Finite-size gap criteria for a qutrit chain with a matrix-product ground state

On an infinite chain with the states |0⟩, |1⟩, |2⟩, Ω has amplitudes ⋯A(s₁)A(s₂)⋯, where
A(0) = [[0,1], [1,−1]]
A(1) = [[0,0], [1,1]]
A(2) = [[0,0], [0,1]]
In H = Σhᵢ, each h projects 2 adjacent sites on the kernel of their density matrix in Ω. Bound the bulk gap Δ.

All bounds are rounded outwards (lower ones down, upper ones up). The percentage width comes from the printed bounds, as does the percentage after “at least”, which is rounded down.

The entries of A(s₁)A(s₂) give the 2-site states that occur in Ω:
(1,1): |00⟩ + |01⟩
(1,2): −|00⟩ + |01⟩ + |02⟩
(2,1): −|00⟩ − |01⟩ + |10⟩ + |11⟩ + |20⟩ + |21⟩
(2,2): 2|00⟩ − |01⟩ − |02⟩ + |11⟩ + |12⟩ − |20⟩ + |21⟩ + |22⟩
They span 4 of 9 dimensions. Products of length 2 span all 2×2 matrices and 3 sites have exactly 4 zero-energy states. So on any longer stretch those differ only by their end indices, and Ω is the infinite chain's only one. The range of h is the orthogonal complement, spanned by these orthogonal vectors (squared norms in brackets):
φ₁ = |11⟩ − |21⟩ (2)
φ₂ = |12⟩ − |22⟩ (2)
φ₃ = |00⟩ − |01⟩ + 2|02⟩ − |10⟩ + |20⟩ (8)
φ₄ = |00⟩ − |01⟩ + 2|02⟩ + 3|10⟩ − 2|12⟩ − 3|20⟩ − 2|22⟩ (32)
φ₅ = 3|00⟩ − 3|01⟩ + 6|02⟩ + 25|10⟩ − 16|11⟩ + 18|12⟩ + 7|20⟩ − 16|21⟩ + 18|22⟩ (1888)

H² is H plus anticommutators, and only those of overlapping terms can be negative. Projectors obey {h₁,h₂} ≥ −c(h₁ + h₂), where c² is the largest eigenvalue x < 1 of h₁h₂. Its distinct blocks with such an x above 0:
On the 27 states connected to |000⟩ h₁ and h₂ have ranks 15 and 15; x = 0.773
So c ≤ 0.88: H² ≥ (1 − 2c)H has coefficient −0.76 and fails.

Finite-size criteria. Let εₘ be the least nonzero level of m consecutive terms. Here ε₅ ≥ 0.1168, so for weights wⱼ the translates of (Σwⱼhⱼ)² sum to at least ε₅(Σwⱼ)²H/5, by Cauchy–Schwarz. That sum counts the products of terms n apart with weight qₙ = Σwⱼwⱼ₊ₙ. Compared with q₁H², it lacks only products of commuting terms, which are ≥ 0, and h² = h bounds its excess.
Knabe's flat weights: w = (1, 1, 1, 1, 1), q = (5, 4, 3, 2, 1), so 4H² + H ≥ (5²/5)·0.1168H, which is empty unless ε₅ > 1/5.
Gosset and Mozgunov's j(m + 1 − j): w = (5, 8, 9, 8, 5), q = (259, 224, 154, 80, 25), so 224H² + 35H ≥ (35²/5)·0.1168H, which is empty unless ε₅ > 1/7.

The transfer map E(X) = ΣA(s)XA(s)ᵀ is [[0,0,0,1], [0,0,1,−1], [0,1,0,−1], [2,0,0,3]] on X₁₁,X₁₂,X₂₁,X₂₂. From (x + 1)(x − 1)(x² − 3x − 2) = 0 its top eigenvalue is λ = (3 + √17)/2, with left eigenvector L = diag(1, 1.781) and right R = [[1,−1.390], [−1.390,3.562]]. The next in modulus is 1, so the correlation length is 0.787.

Upper bound. Superpose, with phases zˣ = e^(ikx), the states in which site x has B in place of A, where B(0) = e₁₂ − 3e₂₂, B(1) = −e₂₂, B(2) = 0 in matrix units eᵢⱼ. A term of H feels only the copies with B under it, and each φ contributes (from unrounded λ, L and R, here and below):
φ | N = ⟨φ|BA + zAB⟩ | tr(N†LNR)/‖φ‖²
φ₁ | −e₂₁ − e₂₂ | 1.58558
φ₂ | −e₂₂ | 3.17116
φ₃ | −2ze₁₂ + e₂₁ + (−1+2z)e₂₂ | 6.58632 − 4.40915 cos k
φ₄ | −2ze₁₂ − 3e₂₁ + (5+6z)e₂₂ | 15.3573 + 14.6773 cos k
φ₅ | −6ze₁₂ − 9e₂₁ + (23−30z)e₂₂ | 5.48766 − 5.34398 cos k
The sum 32.188 + 4.9242 cos k, over λ²tr(LR) = 93.135, is the energy per site: 0.2927 at k = π. Less their component 1.00 along Ω, copies 0,1,2,3 sites apart overlap by 1.56, 0, 0.123, 0, and the Fourier sum of all overlaps is the squared norm per site, 1.829. So Δ ≤ 0.161. The single mode Σₓe^(ikx)(Oₓ − ⟨O⟩)Ω with O = |0⟩⟨2| and k = π gives 0.241. Optimizing B on 1, 2, 3, 4, 5 sites (8, 24, 72, 216, 648 parameters, 2 s) gives Δ ≤ 0.1534, 0.1518, 0.1516, 0.15150, 0.15149 at k = π.

The lower bounds from each length follow, but no length makes a finite-size criterion positive. A semidefinite program also finds a γ for which H² − γH splits into positive m-term pieces and positive distant products, so Δ ≥ γ.
m | largest matrix | εₘ ≥ | unknowns in the program | γ | seconds
2 | 27 | 0.1209 | 15 | 0.100 | 0.02
3 | 81 | 0.1210 | 276 | 0.138 | 0.1
4 | 243 | 0.1163 | 3003 | 0.15051 | 11
5 | 729 | 0.1168 | – | not run | 0.5

So 0.15051 ≤ Δ ≤ 0.15149, a width of 0.65% of the upper bound. The level ε₅ ≤ 0.1169, with <1, 4, 6, 46, 44% of its energy on successive terms, lies at least 22% below Δ: the ends put it inside the bulk gap.

Multiplying A(2) by t and rebuilding h gives these brackets, from γ on 3 terms and B on 4 sites:
t | correlation length | Δ
1/3 | 0.964 | 0.0222 to 0.0491
1/2 | 0.930 | 0.0480 to 0.0811
1 | 0.787 | 0.138 to 0.152
2 | 0.543 | 0.226 to 0.227
3 | 0.414 | 0.258 to 0.259